Building the Kantorovich potential of three electrons on 9 sites of a square lattice

A finite lattice model has three electrons, at most one per site. The sites are A (0,0), B (0,1), C (1,1), D (2,1), E (3,1), F (0,2), G (2,2), H (3,2), J (0,3):

  A
  B C D E
  F   G H
  J

The screened pair energy 200 exp(−r/5)/r is rounded to w = 164, 107, 67, 57, 40, 37, 34, 27 at squared distances r² = 1, 2, 4, 5, 8, 9, 10, 13. The mean occupations are ρ = A 0.2, B 0.2, C 0.2, D 0.4, E 0.4, F 0.4, G 0.4, H 0.4, J 0.4. A plan is a mixture of configurations (lists of occupied sites) with these means, and V is the least mean repulsion of any plan. No quantum state with these occupations has less.

The pair energies are
    B   C   D   E   F   G   H   J
A 164 107  57  34  67  40  27  37
B     164  67  37 164  57  34  67
C         164  67 107 107  57  57
D             164  57 164 107  40
E                  34 107 164  27
F                      67  37 164
G                         164  57
H                              34

Given any potential u on the sites, call a configuration's repulsion minus its sum of u its net energy. If c is the lowest of the 84 net energies, averaging gives V ≥ c + Σ u_i ρ_i. Start from the Hartree potential Σ_{j≠i} w_ij ρ_j, rounded: u = A 159, B 236, C 278, D 270, E 226, F 211, G 264, H 226, J 161. The lowest is BEG, with c = 201 − 236 − 226 − 264 = −525, so V ≥ −525 + 677.8 = 152.8.

If every lowest configuration has at most k electrons in a set S, but ρ(S) > k, raising u on S by δ gains δ(ρ(S) − k), until a fuller configuration ties. Each step scans many sets for an S with a large gain. It lists the configurations that are lowest, then one that ties with them soonest and its present net energy.
1. S = ADFGJ has ρ = 1.8 but gets 1 from BEG. DFH has 2 there, at 201 − 270 − 211 − 226 = −506, so δ = 19. Now u = (178, 236, 278, 289, 226, 230, 283, 226, 180), c = −544, V ≥ 168.
2. S = ADEGHJ has ρ = 2.2 but gets 2 from BEG, DFH. DHJ has 3 there, at 181 − 289 − 226 − 180 = −514, so δ = 30. Now u = (208, 236, 278, 319, 256, 230, 313, 256, 210), c = −604, V ≥ 174.
3. S = CFGJ has ρ = 1.4 but gets 1 from BEG, DFH, DHJ. AGJ has 2 there, at 134 − 208 − 313 − 210 = −597, so δ = 7. Now u = (208, 236, 285, 319, 256, 237, 320, 256, 217), c = −611, V ≥ 176.8.
4. S = EFJ has ρ = 1.2 but gets 1 from AGJ, BEG, DFH, DHJ. CEJ has 2 there, at 151 − 285 − 256 − 217 = −607, so δ = 4. Now u = (208, 236, 285, 319, 260, 241, 320, 256, 221), c = −615, V ≥ 177.6.

The lowest configurations can now be mixed into ρ, and such a plan attains the bound:
probability | configuration | repulsion | sum of u
0.4 | DFH | 57 + 107 + 37 = 201 | 816
0.2 | AGJ | 40 + 37 + 57 = 134 | 749
0.2 | BEG | 37 + 57 + 107 = 201 | 816
0.2 | CEJ | 67 + 57 + 27 = 151 | 766
Hence V = 0.4·201 + 0.2·134 + 0.2·201 + 0.2·151 = 177.6, which is 161.48 below the mean field, Σ_{i<j} w_ij ρ_i ρ_j = 339.08. Relative to that 161.48, the gap was 15% initially, 5.9% after step 1, 2.2% after step 2 and 0.50% after step 3.

Since c doesn't depend on ρ, the same u is a tangent bound for every other density:
charge moved | tangent bound | exact | an optimal plan
0.2 from C to E | 177.6 − 0.2·25 = 172.6 | 177.8 | 0.2 AEJ + 0.2 BEG + 0.2 DFH + 0.2 DHJ + 0.2 EFG
0.2 from G to J | 177.6 − 0.2·99 = 157.8 | 163.6 | 0.4 DFH + 0.2 AGJ + 0.2 BEJ + 0.2 CEJ
0.4 from G to B | 177.6 − 0.4·84 = 144 | 169.8 | 0.2 AEF + 0.2 BDH + 0.2 BDJ + 0.2 BEJ + 0.2 CFH
0.4 from H to E | 177.6 + 0.4·4 = 179.2 | 189.8 | 0.2 ADJ + 0.2 BEG + 0.2 CEJ + 0.2 DEF + 0.2 EFG